Choosing N-representability conditions beyond P, Q and G: one N–F σ bond and two lone pairs of fluoramine with its N–F bond stretched to 3.00 Å

Fluoramine (FH₂N, SMILES NF), with its N–F bond stretched from 1.40 to 3.00 Å. Its heavy atoms lie in the xy plane. We keep 6 electrons in 8 localized RHF/cc-pVDZ orbitals, and freeze the other 12. Filled in the mean field: 1 = pz(F), 2 = p(F), 3 = σ(N–F). Empty: 4 = σ*(N–F), 5 = outer pz(F), 6 = outer p(F), 7 = outer p′(F), 8 = outer dyz(F). Outer orbitals lie beyond the valence shells.

H = Σ h_pq E_pq + ½ Σ (pq|rs)(E_pq E_rs − δ_qr E_ps), where E_pq = a_p†a_q + b_p†b_q, and a and b annihilate up and down electrons. Our bounds are for this finite model, defined by these rounded integrals, with h_pq = h_qp, (pq|rs) = (qp|rs) = (rs|pq) and all others zero. Repulsion integrals under 10 were replaced by their mean field. All energies are in millihartree.
h11 = −4163, h22 = −4163, h33 = −3450, h44 = −1960, h55 = −2151, h66 = −2151, h77 = −2204, h88 = −363, h15 = 974, h26 = 974, h34 = 1159, h37 = −870, h47 = 616, h67 = −4
(11|11) = 890, (11|22) = 802, (11|33) = 641, (11|44) = 325, (11|55) = 742, (11|66) = 681, (11|77) = 673, (11|88) = 880, (22|22) = 890, (22|33) = 641, (22|44) = 325, (22|55) = 681, (22|66) = 743, (22|77) = 673, (22|88) = 880, (33|33) = 597, (33|44) = 392, (33|55) = 552, (33|66) = 552, (33|77) = 601, (33|88) = 646, (44|44) = 560, (44|55) = 295, (44|66) = 295, (44|77) = 338, (44|88) = 326, (55|55) = 664, (55|66) = 604, (55|77) = 596, (55|88) = 712, (66|66) = 665, (66|77) = 596, (66|88) = 713, (77|77) = 650, (77|88) = 663, (88|88) = 985
(12|12) = 44, (13|13) = 33, (14|14) = 10, (15|15) = 182, (16|16) = 19, (17|17) = 20, (18|18) = 132, (23|23) = 33, (24|24) = 10, (25|25) = 19, (26|26) = 182, (27|27) = 20, (28|28) = 132, (34|34) = 199, (35|35) = 15, (36|36) = 15, (37|37) = 138, (38|38) = 14, (47|47) = 59, (56|56) = 30, (57|57) = 29, (58|58) = 27, (67|67) = 29, (68|68) = 27
(11|15) = −243, (11|26) = −217, (11|34) = −256, (11|37) = 186, (11|47) = −132, (22|15) = −217, (22|26) = −243, (22|34) = −256, (22|37) = 186, (22|47) = −132, (33|15) = −155, (33|26) = −155, (33|34) = −173, (33|37) = 150, (33|47) = −96, (44|15) = −54, (44|26) = −54, (44|34) = 95, (44|37) = 65, (44|47) = 14, (55|15) = −181, (55|26) = −168, (55|34) = −206, (55|37) = 143, (55|47) = −105, (66|15) = −168, (66|26) = −181, (66|34) = −207, (66|37) = 143, (66|47) = −105, (77|15) = −171, (77|26) = −171, (77|34) = −213, (77|37) = 158, (77|47) = −114, (88|15) = −224, (88|26) = −224, (88|34) = −258, (88|37) = 176, (88|47) = −127
(12|16) = −13, (12|25) = −13, (12|56) = 31, (13|14) = −18, (13|17) = 13, (13|57) = −26, (14|57) = 15, (15|26) = 143, (15|34) = 89, (15|37) = −123, (15|47) = 75, (16|25) = 19, (17|35) = −17, (18|58) = −44, (23|24) = −18, (23|27) = 13, (23|67) = −26, (24|67) = 15, (26|34) = 89, (26|37) = −123, (26|47) = 75, (27|36) = −17, (28|68) = −43, (34|37) = −82, (34|47) = 85, (37|47) = −77

How cheaply can we bound the energy E of the lowest singlet to within 0.3? The variational 2-RDM (two-electron reduced density matrix) lower bound, or bootstrap, is a semidefinite program. Its unknowns are the one- and two-body moments (expectation values), and it minimizes ⟨H⟩ under conditions that the true state meets. The moments that it finds, the minimizer, need not be those of any state. They can be taken real, and averaged over spin rotations and the changes of orbitals' signs that leave H unchanged. We start with the sum rules ⟨N⟩ = 6, ⟨E_pq N⟩ = 6⟨E_pq⟩ and ⟨S²⟩ = 0, and with ⟨O†O⟩ ≥ 0 for every O that removes two electrons (the P condition), adds two (Q) or moves one (G). At each step we try further conditions, going on to larger ones, up to a limit, if none gains much. We shortlist them by their results, and from that list keep the cheapest that meets the target, or else the cheapest that gains at least three quarters as much as the best.

For orbital 1, say, n1 = E11, m1 = 2 − n1, S1 is its spin, and z1, s1 and d1 project on zero, single and double occupation. A configuration lists the number of electrons in each orbital. The upper bound comes from a trial state, here the lowest singlet eigenvector, at −13286.889. Its main configurations, with their weights rounded down, are 22200000 51.4%, 22020000 24.3%, 22110000 21.4%, 22010010 0.65%, 22100010 0.35%, 11201100 0.20%. Numbers are computed in floating point unless they are called proved. Proved bounds are rounded outwards. Unproved energies and gains can be off by 1 in their last digit, as we round them so that they add up. Working uses the printed numbers, an expectation value given without working uses the unrounded moments, and a 0 may be a small number rounded.

Step 1. P, Q and G give −13294.267, which leaves a gap of 7.378. We show a few of the moments, rounded, in units of 10⁻⁴. We mostly pick ones that differ a lot from the trial state's, or that a test below depends on.
moment | meaning | trial state | minimizer
d5 | outer pz(F) doubly occupied | 24 | 40
m3 | holes in σ(N–F) | 7351 | 6996
m3n7 | holes in σ(N–F) times electrons in outer p′(F) | 231 | 249
S1·S4 | spin correlation of pz(F) and σ*(N–F) | 0 | −198
S2·S4 | spin correlation of p(F) and σ*(N–F) | 0 | −203
S3·S5 | spin correlation of σ(N–F) and outer pz(F) | 2 | 14
E43 | an electron from σ(N–F) to σ*(N–F) | 1550 | 1163
Against the trial state, the minimizer changes the terms of H that move no electrons by +5.74. Among the others, it saves most on moving an electron from σ(N–F) to σ*(N–F) (−7.58), then two electrons from pz(F) and σ(N–F) to outer pz(F) and outer p′(F) (−3.72), then two electrons from p(F) and σ(N–F) to outer p(F) and outer p′(F) (−3.70).

To find the numbered tests, we scan thousands of simple inequalities at the minimizer, and pick a few that it breaks, favouring short ones with a large estimated gain.

(1) An odd number of electrons in σ(N–F), σ*(N–F) and outer p′(F) leaves a net spin. With Y = m3 − n4 − n7 + 1 and T = S3 + S4 + S7 + 2 S8, Y + 2Tz is odd, so its square is at least 1, and averaging over rotations gives 3Y² + 4T² ≥ 3.
⟨Y²⟩ = ⟨1 + 3 m3 − n4 − n7 + 2 z3 + 2 d4 + 2 d7 − 2 m3n4 − 2 m3n7 + 2 n4n7⟩ = 10000 + 3(6996) − 7502 − 153 + 2(2397) + 2(2418) + 2(20) − 2(11690) − 2(249) + 2(81) = 9287
⟨T²⟩ = ⟨¾ s3 + ¾ s4 + ¾ s7 + 3 s8 + 2 S3·S4 + 2 S3·S7 + 4 S3·S8 + 2 S4·S7 + 4 S4·S8 + 4 S7·S8⟩ = ¾(2202) + ¾(2666) + ¾(113) + 3(0) + 2(−1560) + 2(−40) + 4(−3) + 2(−43) + 4(0) + 4(0) ≈ 438
⟨3Y² + 4T² − 3⟩ = 3(9287) + 4(438) − 30000 = −387, which is impossible. The trial state gives 19.3.

(2) W = 5 S1·S5 − 3 S3·S5 vanishes unless outer pz(F) has an unpaired electron. If only orbital 1 has one too, W ≥ −15/4, and if only 3 has, W ≥ −¾. If both have, W is ½ in the quartet and −4 or 3 in the doublets. So W ≥ −4 s5.
⟨4 s5 + 5 S1·S5 − 3 S3·S5⟩ = 4(70) + 5(−61) − 3(14) = −67, which is impossible. The trial state gives 25.3. Mixing in 67/92.3 ≈ 73% of the trial state would repair it, so alone it can close at most that much of the gap.

Erdahl's T1 condition is ⟨O†O + OO†⟩ ≥ 0 for any sum O of products of three annihilators. The three-body terms cancel. T2 is like T1, but for products of a creator followed by two annihilators. T2′ extends T2 by letting each of its two squares add its own single annihilators, on any of the same orbitals, to O. Braces limit O to some orbitals. Three sets in braces give the orbitals for each of O's three factors. Doublet or quartet limits O to that spin. We can ask that a few orbitals have a positive reduced density matrix, with only the electron numbers and spins that the other orbitals can complete. Its higher moments are new unknowns, shared with any other condition on those orbitals.
A condition's cost is its number of Lagrange multipliers: one for an equation or inequality, and r(r + 1)/2 for each spin block with r rows, which makes 6304 for P, Q and G. Its least eigenvalue is that of its matrix at the current minimizer, in the moments' units, with a row for each distinct product of operators. Its gain is the rise in the bound when we add it and solve again. A density matrix has a row for each allowed state. Higher moments are chosen to make the least eigenvalue as large as possible, even where kept conditions share them.
To search for good orbitals for a type of condition, we estimate the gains of many choices, solve with up to three of the most promising, and list the best. Other candidates may just take the orbitals of a numbered test. In all we solve with 13 conditions, and list 9.
condition | cost | least eigenvalue | gain
(1) alone | 1 | – | 0.103
(2) alone | 1 | – | 0.076
density matrix of {1,3,5} | 105 | −0.65 | 0.233
T2′ on {5,6}†{1,2}{5,6} | 336 | −11 | 0.543
T2 on {1,5,7} | 423 | −8.3 | 0.174
T1 on {1,2,4,5,6} | 875 | −12 | 0.184
density matrix of {3,4,7,8} | 902 | −0.40 | 0.604
density matrix of {1,2,5,6} | 902 | −0.30 | 1.451
doublet T2 on {2,5,6}†{1,2,5,6}{1,2,5,6} | 1176 | −9.7 | 0.084
We keep the density matrix of {1,2,5,6}, and the gap falls to 5.927.

Step 2. The unit is now 10⁻⁵.
moment | meaning | trial state | minimizer
S1·S4 | spin correlation of pz(F) and σ*(N–F) | −2 | −1188
S2·S4 | spin correlation of p(F) and σ*(N–F) | −2 | −1249
S2·S8 | spin correlation of p(F) and outer dyz(F) | 0 | 13
S3·S8 | spin correlation of σ(N–F) and outer dyz(F) | 0 | −24
E43 | an electron from σ(N–F) to σ*(N–F) | 15503 | 12722

(3) W = S3·S8 − S2·S8 vanishes unless outer dyz(F) has an unpaired electron. If only orbital 3 has one too, W ≥ −¾, and if only 2 has, W ≥ −¼. If both have, W is 0 in the quartet and ±½√3 in the doublets. So, rounding down, W ≥ −⅞ s8.
⟨⅞ s8 + S3·S8 − S2·S8⟩ = ⅞(0) + (−24) − 13 = −37, which is impossible. The trial state gives 0.

(4) The spin of outer dyz(F) can't pair fully with σ(N–F) and σ*(N–F) at once. They have spin j ≤ 1, and its product with a spin ½ is at least −(j + 1)/2. So S8·(S3 + S4) ≥ −s8.
⟨s8 + S3·S8 + S4·S8⟩ = 0 + (−24) + (−4) = −28, which is impossible. The trial state gives 0.

(5) The spin of σ(N–F) can couple to outer dyz(F) only while that holds one electron, and S3·S8 is −¾ in a singlet and ¼ in a triplet. So S3·S8 ≥ −¾ s8.
⟨¾ s8 + S3·S8⟩ = ¾(0) + (−24) = −24, which is impossible. The trial state gives 0.

We solve with 30 conditions, and list 12. From a long list like this one we also drop some at random, but never the best of all.
condition | cost | least eigenvalue | gain
(5) alone | 1 | – | 0.015
(3) alone | 1 | – | 0.015
(5) for every choice of orbitals | 56 | – | 0.025
density matrix of {3,4,8} | 105 | −5.3 | 0.077
density matrix of {2,3,8} | 105 | −1.7 | 0.015
(4) for every choice of orbitals | 168 | – | 0.025
T2 on {3,4,7} | 423 | −132 | 0.093
density matrix of {3,4,7,8} | 902 | −3.1 | 0.560
density matrices of {3,4,5,7} and {3,4,7,8} | 1804 | −3.6 | 0.656
T1 on {1,2,3,4,5,6,7} | 6958 | −133 | 0.706
all of T1 | 15792 | −133 | 0.810
T2′ on {3,4,5,6,7}†{2,4,6,7}{1,2,3,6,7} | 16850 | −337 | 2.572
We keep T2′ on {3,4,5,6,7}†{2,4,6,7}{1,2,3,6,7}, and the gap falls to 3.355.

Step 3.
moment | meaning | trial state | minimizer
m1 | holes in pz(F) | 1397 | 4328
m3 | holes in σ(N–F) | 73514 | 70468
S1·S4 | spin correlation of pz(F) and σ*(N–F) | −2 | −1795
S1·S8 | spin correlation of pz(F) and outer dyz(F) | 0 | 16
E51E73 | electrons from pz(F) to outer pz(F) and from σ(N–F) to outer p′(F) | 5992 | 7337

(6) An odd number of electrons in pz(F) leaves a net spin. With Y = m1 − 1 and T = S1 − 2 S8, Y + 2Tz is odd, so 3Y² + 4T² ≥ 3.
⟨Y²⟩ = ⟨1 − m1 + 2 z1⟩ = 100000 − 4328 + 2(337) = 96346
⟨T²⟩ = ⟨¾ s1 + 3 s8 − 4 S1·S8⟩ = ¾(3654) + 3(0) − 4(16) = 2676.5
⟨3Y² + 4T² − 3⟩ = 3(96346) + 4(2676.5) − 300000 = −256, which is impossible. The trial state gives 0.

(7) X = n4 + n7 − m3, the electrons in σ(N–F), σ*(N–F) and outer p′(F) less 2, takes integer values, so X² ≥ X.
⟨X⟩ = ⟨n4 + n7 − m3⟩ = 72497 + 1452 − 70468 = 3481
⟨X²⟩ = ⟨m3 + n4 + n7 + 2 z3 + 2 d4 + 2 d7 − 2 m3n4 − 2 m3n7 + 2 n4n7⟩ = 70468 + 72497 + 1452 + 2(24225) + 2(24098) + 2(80) − 2(117555) − 2(2288) + 2(855) = 3247
⟨½X(X − 1)⟩ = ½(3247) − ½(3481) = −117, which is impossible. The trial state gives 22.2.

We solve with 11 conditions, and list 9.
condition | cost | least eigenvalue | gain
(6) alone | 1 | – | 0.011
density matrix of {1,8} | 15 | −7.9 | 0.012
(7) for every choice of orbitals | 56 | – | 0.035
density matrix of {3,4,7} | 105 | −2.4 | 0.062
density matrices of {1,3,4,5} and {3,4,7,8} | 1804 | −3.9 | 0.652
T1 on {1,3,4,5,7,8} | 2695 | −119 | 0.150
T2′ on {1,3,4,5,7}†{1,4}{1,3,4,5,7} | 4725 | −137 | 0.125
quartet T2 on {1,2,4,5,6,7}†{1,3,4,5,6,7,8}{2,3,4,5,6,7,8} | 14196 | −75 | 0.427
all of T1 | 15792 | −127 | 0.342
We keep the density matrices of {1,3,4,5} and {3,4,7,8}, and the gap falls to 2.703.

Step 4. The unit is now 10⁻⁴.
moment | meaning | trial state | minimizer
m1 | holes in pz(F) | 140 | 401
m1n4 | holes in pz(F) times electrons in σ*(N–F) | 106 | 370
S1·S4 | spin correlation of pz(F) and σ*(N–F) | 0 | −151
E73² | a pair from σ(N–F) to outer p′(F) | −72 | −193
E51E73 | electrons from pz(F) to outer pz(F) and from σ(N–F) to outer p′(F) | 599 | 714
Against the trial state, the minimizer changes the terms of H that move no electrons by +0.08. Among the others, it saves most on moving two electrons from pz(F) and σ(N–F) to outer pz(F) and outer p′(F) (−2.98), then a pair from σ(N–F) to outer p′(F) (−1.67), then two electrons from p(F) and σ(N–F) to outer p(F) and outer p′(F) (−1.41).

We solve with 5 conditions, and list 4.
condition | cost | least eigenvalue | gain
density matrix of {1,2,5,8} | 902 | −0.05 | 0.046
quartet T2 on {1,2,4,5,6,7}†{1,3,4,5,6,7,8}{2,3,4,5,6,7,8} | 14196 | −3.1 | 0.162
doublet T2 on {1,2,3,4,5,6,7}†{1,2,3,5,7}{1,4,5,6,7} | 41328 | −13 | 0.927
T2 on {1,2,3,4,5,6,7}†{1,4,5,7}{1,2,3,5,6,7} | 45402 | −13 | 0.853
We keep doublet T2 on {1,2,3,4,5,6,7}†{1,2,3,5,7}{1,4,5,6,7}, and the gap falls to 1.776.

Step 5. The unit is now 10⁻⁵.
moment | meaning | trial state | minimizer
S1·S4 | spin correlation of pz(F) and σ*(N–F) | −2 | −576
S2·S4 | spin correlation of p(F) and σ*(N–F) | −2 | −669
S5·S8 | spin correlation of outer pz(F) and outer dyz(F) | 0 | 7
E73² | a pair from σ(N–F) to outer p′(F) | −719 | −1715
E62E73 | electrons from p(F) to outer p(F) and from σ(N–F) to outer p′(F) | 5993 | 6502

(8) This tests the spins and occupations of outer pz(F) and outer dyz(F) with the T2 operators u = E85a8 and v = n8a5, writing (u,v) for ⟨u†v + vu†⟩.
(u,u) = ⟨n8 − d8 − 2 S5·S8⟩ = 112 − 56 − 2(7) = 42
(v,v) = ⟨n8 + 2 d8⟩ = 112 + 2(56) = 224
(u,v) = ⟨−½ n8 − d8⟩ = −½(112) − 56 = −112
For O = 2u + v, (O,O) = 4(42) + 224 + 4(−112) = −56, which is impossible. The trial state gives 0.

We solve with 6 conditions, and list 5.
condition | cost | least eigenvalue | gain
density matrix of {5,8} | 15 | −3.2 | 0.011
density matrices of all pairs | 420 | −3.2 | 0.013
density matrices of {1,5,8}, {2,5,8}, {4,5,8} and {5,6,8} | 420 | −0.81 | 0.013
density matrix of {1,2,5,8} | 902 | −0.50 | 0.027
T2 on {1,2,3,4,5,6,7}†{2,3,4,7}{1,2,3,5,6,7} | 45402 | −73 | 0.781
We keep T2 on {1,2,3,4,5,6,7}†{2,3,4,7}{1,2,3,5,6,7}, and the gap falls to 0.995.

Step 6.
moment | meaning | trial state | minimizer
d8 | outer dyz(F) doubly occupied | 56 | 57
m1 | holes in pz(F) | 1397 | 1999
S1·S4 | spin correlation of pz(F) and σ*(N–F) | −2 | −317
S1·S8 | spin correlation of pz(F) and outer dyz(F) | 0 | −10
E72E63 | electrons from p(F) to outer p′(F) and from σ(N–F) to outer p(F) | −1802 | −1542

(9) The spin of pz(F) can couple to outer dyz(F) only while that holds one electron. So S1·S8 ≥ −¾ s8.
⟨¾ s8 + S1·S8⟩ = ¾(0) + (−10) = −10, which is impossible. The trial state gives 0.

condition | cost | least eigenvalue | gain
doublet T2 on {8}†{5}{8} | 3 | −13 | 0.038
density matrix of {1,8} | 15 | −1.7 | 0.038
T2′ on {8}†{5}{8} | 22 | −13 | 0.038
density matrix of {1,2,5,8} | 902 | −0.46 | 0.063
all of T1 | 15792 | −39 | 0.092
The last addition has raised the gain of the density matrix of {1,2,5,8} from 0.027 to 0.063. We keep all of T1, and the gap falls to 0.903.

Step 7. The unit is now 10⁻⁴.
moment | meaning | trial state | minimizer
m1 | holes in pz(F) | 140 | 194
S1·S4 | spin correlation of pz(F) and σ*(N–F) | 0 | −27
S2·S4 | spin correlation of p(F) and σ*(N–F) | 0 | −13
E71E53 | electrons from pz(F) to outer p′(F) and from σ(N–F) to outer pz(F) | −180 | −158
E72E63 | electrons from p(F) to outer p′(F) and from σ(N–F) to outer p(F) | −180 | −154
Against the trial state, the minimizer changes the terms of H that move no electrons by +0.33. Among the others, it saves most on moving two electrons from p(F) and σ(N–F) to outer p(F) and outer p′(F) (−0.53), then two electrons from pz(F) and σ(N–F) to outer pz(F) and outer p′(F) (−0.30), then an electron from σ(N–F) to outer p′(F) (−0.30).

condition | cost | least eigenvalue | gain
T2 on {8}†{5}{8} | 4 | −0.85 | 0.026
density matrix of {1,2,5,8} | 902 | −0.02 | 0.047
doublet T2 on {3,4,5,6,7,8}†{1,3,4,6,8}{1,4,5,6,7,8} | 34980 | −0.85 | 0.028
We keep the density matrix of {1,2,5,8}, and the gap falls to 0.856.

In one more step we solve with 5 conditions, but the one that we would keep narrows the gap by only 1%. We stop without it.

These seven additions cost 122980, and fall short of the target. Leaving out each addition in turn would lose 0.044, 0.126, 0.072, 0.271, 0.779, 0.076 and 0.047. For comparison, P, Q and G would leave 6.267 with all of T1 at a cost of 15792, or 0.221 with all of T2′ at a cost of 164856.

For the conditions that we kept, the Lagrange multipliers write H as a constant plus terms with nonnegative expectation values (a sum-of-squares certificate, too long to print). Rounding them and the trial state, checking in exact arithmetic and rounding the result outwards proves −13287.746 ≤ E ≤ −13286.888.
Evaluating the certificate in the trial state shows where the remaining gap is, rounded so as to add up: 0.099 in P, 0.006 in Q, 0.174 in G, 0.055 in the density matrix of {1,2,5,6}, 0.079 in T2′ on {3,4,5,6,7}†{2,4,6,7}{1,2,3,6,7}, 0.030 in the density matrices of {1,3,4,5} and {3,4,7,8}, 0.122 in doublet T2 on {1,2,3,4,5,6,7}†{1,2,3,5,7}{1,4,5,6,7}, 0.199 in T2 on {1,2,3,4,5,6,7}†{2,3,4,7}{1,2,3,5,6,7}, 0.082 in all of T1 and 0.010 in the density matrix of {1,2,5,8}.